Six strictly correlated electrons in a three-dimensional harmonic dot

In continuous three-dimensional space, six electrons have the angle-averaged density ρ of oscillator orbitals of unit length. By radial nodes and angular momentum, the occupations are 2 in (0, 0) and 4 in (0, 1). Pairs at distance d repel with w = 1/d. V is the least mean repulsion of any plan, a joint distribution of the 6 positions with density ρ.

Bounds on V are rounded outwards (lower ones down, upper ones up), and percentages come from the printed numbers unless stated otherwise.

A first bound uses only ∫r²ρ = 2·1.5 + 4·2.5 = 13. As Σ_{i<j} d² = 6Σ|r_i|² − |Σr_i|², the mean d² of the 15 pairs is at most (2/5)·13 = 5.2, and since w is falling and convex in d², V is at least 15 times w at that d²: V ≥ 6.57.

Upper bounds. The mean number N(r) within r is 1, 2, … at r = 0.871, 1.13, 1.35, 1.58, 1.88. Cut ρ into 2400 thin shells of equal weight, deal them into 400 equally likely configurations, optimize each one's angles and rotate it at random. Placing electrons at N(r) = t, 1 + t, 2 + t, … for 0 < t < 1 gives V ≤ 7.3664, the zigzag t, 2 − t, 2 + t, 4 − t, 4 + t, … gives 7.3278, and annealing the deal gives 7.3235 (5 s).

Lower bounds. Suppose w ≥ g = u(r) + u(r′) + Σ_{l≤L} K_l(r, r′) P_l(cos θ) at all radii and mutual angles θ, where each kernel K_l is positive semidefinite. Summed over all pairs and self-pairs, its term is a sum of squared multipole moments, which average at least those of ρ (zero for l > 0). So V ≥ 5∫ρu + ½∬ρρK₀ − ½Σ∫ρK_l(r, r). A semidefinite program finds g in 18 radial splines, and interval arithmetic checks it everywhere, lowering it slightly where needed. Gaps to the best plan are relative to its repulsion:
L | unknowns | V ≥ | gap | time | g at r = r′ = 1.4
0 | 171 | 5.7666 | 21% | 5 s | 0.357
1 | 342 | 7.1969 | 1.7% | 5 s | 0.499 + 0.190 cos θ
2 | 513 | 7.3121 | 0.16% | 6 s | 0.538 + 0.246 cos θ + 0.066 P₂
3 | 684 | 7.3123 | 0.15% | 6 s | 0.538 + 0.247 cos θ + 0.066 P₂
4 | 855 | no gain | 0.15% | 9 s | 0.538 + 0.247 cos θ + 0.066 P₂
Terms of g under 0.0005 in size are left out.

So 7.3123 ≤ V ≤ 7.3235. What follows is uncertified. In the best plan, multipole fluctuations account for 3% of the unrounded gap (l = 0), 28% (l = 1), 22% (l = 2) and 4% (l = 3). The rest is any other l, w − g on the plan's pairs, and discretization.

The bound's derivative approximates the Kantorovich potential v = δV/δρ; a trap −v would balance the repulsion. The last three columns are averages over the best plan, for an electron at r and for the count within r:
r | N(r) | ρ | v − v(2.4) | r² × outward force | distance to nearest neighbour | count's variance
0.51 | 0.21 | 0.37 | 1.66 | 0.20 | 1.6 | 0.16
0.73 | 0.60 | 0.36 | 1.48 | 0.49 | 1.6 | 0.24
0.91 | 1.13 | 0.33 | 1.31 | 0.81 | 1.6 | 0.19
1.1 | 1.87 | 0.28 | 1.12 | 1.24 | 1.5 | 0.16
1.2 | 2.31 | 0.25 | 1.01 | 1.51 | 1.6 | 0.33
1.3 | 2.76 | 0.22 | 0.912 | 1.74 | 1.6 | 0.41
1.4 | 3.22 | 0.18 | 0.812 | 1.96 | 1.6 | 0.64
1.5 | 3.66 | 0.15 | 0.714 | 2.17 | 1.7 | 0.67
1.7 | 4.44 | 0.097 | 0.529 | 2.57 | 1.7 | 0.42
1.8 | 4.77 | 0.075 | 0.442 | 2.75 | 1.8 | 0.52
2.1 | 5.47 | 0.030 | 0.204 | 3.22 | 2.0 | 0.25
2.4 | 5.81 | 0.0098 | 0 | 3.61 | 2.3 | 0.15

How closely the rounded series for g follow w at r = r′ = 1.4 (rounded and not yet lowered, they can slightly exceed it):
θ | w | L = 1 | L = 2 | L = 4
15° | 2.736 | 0.683 | 0.835 | 0.836
30° | 1.380 | 0.664 | 0.792 | 0.793
45° | 0.933 | 0.633 | 0.728 | 0.729
60° | 0.714 | 0.594 | 0.653 | 0.653
75° | 0.587 | 0.548 | 0.575 | 0.576
90° | 0.505 | 0.499 | 0.505 | 0.505
105° | 0.450 | 0.450 | 0.448 | 0.448
120° | 0.412 | 0.404 | 0.407 | 0.406
150° | 0.370 | 0.334 | 0.366 | 0.365
180° | 0.357 | 0.309 | 0.358 | 0.357

Each program's dual is a relaxed pair distribution. In any plan 6 + 2⟨Σ_{i<j} P_l(cos θ)⟩ is a mean square, but these distributions need to keep it nonnegative only for l ≤ L:
l | L = 1 | L = 2 | L = 4 | plan
1 | 0.1 | 0.1 | 0.2 | 0.2
2 | −6 | 0.3 | 0.3 | 0.1
3 | 13 | 1.0 | 1.3 | 1.6
4 | 12 | 19 | 18 | 17
5 | −1.0 | −0.4 | 0.009 | 2.3
6 | 4 | 7 | 6 | 5

Some of the plan's configurations, as radii and angles from the outermost, with their repulsion before rounding:
1.7 at 0°, 1.7 at 90°, 1.6 at 89°, 1.6 at 168°, 1.1 at 95°, 0.40 at 80°: repulsion 7.37
2.0 at 0°, 1.9 at 96°, 1.4 at 88°, 1.4 at 172°, 1.0 at 89°, 0.58 at 73°: repulsion 7.34
2.1 at 0°, 1.9 at 99°, 1.3 at 86°, 1.2 at 173°, 0.99 at 84°, 0.69 at 72°: repulsion 7.31
2.6 at 0°, 1.5 at 94°, 1.5 at 92°, 1.2 at 176°, 0.96 at 78°, 0.77 at 66°: repulsion 7.24
2.2 at 0°, 1.9 at 100°, 1.3 at 86°, 1.2 at 175°, 0.85 at 77°, 0.84 at 77°: repulsion 7.30